Bose–Hubbard model on the simple cubic lattice at filling 1/3

Each site of the infinite simple cubic lattice holds any number of bosons, n = b†b. A site has 6 neighbours.
H = −Σ_⟨ij⟩ K_ij + Σ u_i, with K_ij = b_i†b_j + h.c. and u = (5/2)n(n − 1).
Bound e, the lowest energy per site at mean density ⟨n⟩ = 1/3.

Bounds and percentage ranges are rounded outwards (lower ends down, upper ends up). Gaps and other percentages come from the printed numbers.

Anderson's bound writes H as a sum of overlapping cluster Hamiltonians h, each at least its lowest level. A chemical potential handles the density: replacing u by v = u + 6n shifts e by 2. Each h conserves N = Σ n, so small N can be diagonalized (levels at or near the minimum are rounded down, to certified floors). For the tail of large N, h is bounded by a sum of one-site floors, since ±K_ij ≤ n_i + n_j.
A bond has h = −K₁₂ + (1/6)(v₁ + v₂). On |1, 1⟩, |2, 0⟩ (symmetrized) it is [2, −2; −2, 17/6]. For N = 0…2 the lowest levels are 0, −0.0001, 0.374. For whole n the floor is (5/12)n² − (5/12)n ≥ 0 on each end, so h ≥ 0 for all N. So e ≥ −2 + 3 × (−0.0001) ≥ −2.001.

For the star of bonds around a site, let h be 0.54u + 2.53n at the centre, plus the mean of 0.46u + 2.38n − 3K over its 6 neighbours. For N = 0…5 the lowest levels are 0, −0.161, −0.2347, −0.2345, −0.166, −0.033, and none is below 0.164 from there to N = 10. For whole n the floor is 1.35n² − 1.82n ≥ 0.3n − 0.77 on the centre and (23/120)n² − 0.295n ≥ 0.3n − 127/300 on each of 6 tips, so h ≥ 0.3N − 3.31, which is at least −0.01 from N = 11 on. The stars add up to H with u replaced by u + 4.91n, so e ≥ −491/300 − 0.2347 ≥ −1.872.

Trial states bound e from above. The best Gutzwiller product of one-site states that was found has probabilities P(0), P(1), … ≈ 0.695, 0.277, 0.027, 0.001, <0.001, … with |⟨b⟩| = 0.57. From its unrounded amplitudes, on-site energy 0.1495 and hopping −1.9471 give e ≤ −1.797. Products of clusters of 2 sites, holding 1/6 of the bonds, give −1.798. Those of 4 sites, holding 1/3 of the bonds, give −1.800.

In the table, a cluster's bonds first have equal weights within a class, each with its share of its ends. Then each u, n and bond gets its own weight. The chemical potential is optimized for every entry. Sectors up to the listed N are certified one by one, on symmetric states, which hold the lowest level by Perron–Frobenius. A double star is a bond and every bond that touches it. Gaps from the reweighted bounds to −1.800 are relative to T = 1.95, the size of the hopping energy in the cluster product.
clusters | sites | N ≤ | states in the largest sector | e ≥ (equal) | e ≥ (reweighted) | gap | seconds
bonds | 2 | 24 | 13 | −2.001 | −2.001 | 10% | 0.1
4-rings | 4 | 5 | 10 | −1.919 | −1.919 | 6.1% | 0.04
two 4-rings on one bond | 6, 6 | 7 | 208 | −1.900 | −1.897 | 5.0% | 0.7
stars | 7 | 10 | 125 | −1.873 | −1.872 | 3.7% | 0.3
double stars | 12 | 19 | 53617 | −1.855 | −1.849 | 2.5% | 29

Once averaged over the lattice's symmetries, a state has the same ⟨n⟩, ⟨u⟩ and ⟨K⟩ throughout each class, and reweighting exploits that. The optimum of the equally weighted double stars has these uncertified averages:
part | averages | its best share of the class's u or K
α: 2 sites of degree 6 | ⟨n⟩ = 0.33, ⟨u⟩ = 0.109 | 0.65
β: 10 sites of degree 1 | ⟨n⟩ = 0.33, ⟨u⟩ = 0.099 | 0.35
1 bond α–α | ⟨K⟩ = 0.62 | 0.25
10 bonds α–β | ⟨K⟩ = 0.66 | 0.75
After reweighting, ⟨u⟩ = 0.111 on sites and ⟨K⟩ = 0.65 on bonds. Leaving the weights of n, of u or of the bonds unoptimized gives −1.852, −1.850 or −1.855. With all weights free, also making equivalent sites agree on every P(n) up to n = 4 adds nothing visible. At the reweighted optimum (−1.849) the 12-site cluster has N = 4, and P(n) ≈ 0.689, 0.290, 0.021, <0.001, … on a site of degree 6, against 0.695, 0.278, 0.026, 0.001, <0.001, … in the cluster product. Thus −1.849 ≤ e ≤ −1.800, and the Gutzwiller bound is too high by 0.15% to 2.7% of T.

With the hopping scaled by s, using reweighted stars:
s | e ≥ | Gutzwiller e ≤ | its largest |⟨b⟩|
1/4 | −0.428 | −0.388 | 0.54
1/2 | −0.898 | −0.839 | 0.56
3/4 | −1.382 | −1.313 | 0.57
5/4 | −2.365 | −2.286 | 0.57
3/2 | −2.860 | −2.778 | 0.57
2 | −3.854 | −3.766 | 0.57
As e is concave in s, the true hopping energy at s = 1 is at least (−3.854 + 1.8)/1 = −2.054 and at most (−1.8 + 0.428)/0.75 < −1.829.